Building the Kantorovich potential of three electrons on 10 sites of a simple cubic lattice

A finite lattice model has three electrons, at most one per site. The sites are A (0,2,0), B (0,2,1), C (1,0,2), D (1,1,2), E (2,1,2), F (0,2,2), G (1,2,2), H (2,2,2), J (2,3,2), K (1,2,3). The softened Coulomb pair energy 300/√(r² + 9) is rounded to w = 95, 90, 87, 83, 80, 77, 73, 71, 69 at squared distances r² = 1, 2, 3, 4, 5, 6, 8, 9, 10. The mean occupations are ρ = A 0.15, B 0.2, C 0.3, D 0.85, E 0.3, F 0.25, G 0.3, H 0.25, J 0.15, K 0.25. A plan is a mixture of configurations (lists of occupied sites) with these means, and V is the least mean repulsion of any plan. No quantum state with these occupations has less.

The pair energies are
   B  C  D  E  F  G  H  J  K
A 95 71 77 71 83 80 73 71 69
B    77 87 77 95 90 80 77 80
C       95 90 80 83 80 69 80
D          95 90 95 90 80 90
E             80 90 95 83 87
F                95 83 80 90
G                   95 90 95
H                      95 90
J                         87

Given any potential u on the sites, call a configuration's repulsion minus its sum of u its net energy. If c is the lowest of the 120 net energies, averaging gives V ≥ c + Σ u_i ρ_i. Start from the Hartree potential Σ_{j≠i} w_ij ρ_j, rounded: u = A 218, B 237, C 229, D 194, E 239, F 240, G 247, H 242, J 232, K 240. The lowest is BCJ, with c = 223 − 237 − 229 − 232 = −475, so V ≥ −475 + 674.8 = 199.8.

If every lowest configuration has at most k electrons in a set S, but ρ(S) > k, raising u on S by δ gains δ(ρ(S) − k), until a fuller configuration ties. Each step scans many sets for an S with a large gain. It lists the configurations that are lowest, then one that ties with them soonest and its present net energy.
1. S = D has ρ = 0.85 but gets none from BCJ. BDJ has 1 there, at 244 − 237 − 194 − 232 = −419, so δ = 56. Now u = (218, 237, 229, 250, 239, 240, 247, 242, 232, 240), c = −475, V ≥ 247.4.
2. S = CDEG has ρ = 1.75 but gets 1 from BCJ, BDJ. BDE has 2 there, at 259 − 237 − 250 − 239 = −467, so δ = 8. Now u = (218, 237, 237, 258, 247, 240, 255, 242, 232, 240), c = −483, V ≥ 253.4.
3. S = DFGHK has ρ = 1.9 but gets at most 1 from BCJ, BDE, BDJ, CDJ. ADK has 2 there, at 236 − 218 − 258 − 240 = −480, so δ = 3. Now u = (218, 237, 237, 261, 247, 243, 258, 245, 232, 243), c = −486, V ≥ 256.1.
4. S = CEHK has ρ = 1.1 but gets at most 1 from ADK, BDE, BDH, BDJ, CDJ, DEF, DEG, DFH, DFJ, DGJ. BEK has 2 there, at 244 − 237 − 247 − 243 = −483, so δ = 3. Now u = (218, 237, 240, 261, 250, 243, 258, 248, 232, 246), c = −489, V ≥ 256.4.
5. S = BCDFGK has ρ = 2.15 but gets 2 from ADK, BDE, BDH, BEK, CDJ, DEF, DEG, DFH. BDK has 3 there, at 257 − 237 − 261 − 246 = −487, so δ = 2. Now u = (218, 239, 242, 263, 250, 245, 260, 248, 232, 248), c = −493, V ≥ 256.7.
6. S = ABCFG has ρ = 1.2 but gets 1 from ADK, BDE, BDH, BDK, BEK, CDJ, DEF, DEG, DFH. BCG has 3 there, at 250 − 239 − 242 − 260 = −491, so δ = 2/2 = 1. Now u = (219, 240, 243, 263, 250, 246, 261, 248, 232, 248), c = −494, V ≥ 256.9.

The lowest configurations can now be mixed into ρ, and such a plan attains the bound:
probability | configuration | repulsion | sum of u
0.2 | DEG | 95 + 95 + 90 = 280 | 774
0.15 | ADK | 77 + 69 + 90 = 236 | 730
0.1 | BDH | 87 + 80 + 90 = 257 | 751
0.1 | BDK | 87 + 80 + 90 = 257 | 751
0.1 | CDJ | 95 + 69 + 80 = 244 | 738
0.1 | CFH | 80 + 80 + 83 = 243 | 737
0.1 | DEF | 95 + 90 + 80 = 265 | 759
0.05 | CDG | 95 + 83 + 95 = 273 | 767
0.05 | CGJ | 83 + 69 + 90 = 242 | 736
0.05 | DFH | 90 + 90 + 83 = 263 | 757
Hence V = 0.2·280 + 0.15·236 + 0.1·257 + 0.1·257 + 0.1·244 + 0.1·243 + 0.1·265 + 0.05·273 + 0.05·242 + 0.05·263 = 256.9, which is 80.38 below the mean field, Σ_{i<j} w_ij ρ_i ρ_j = 337.28. Relative to that 80.38, the gap was 71% initially, 12% after step 1, 1.0% after step 3 and 0.25% after step 5.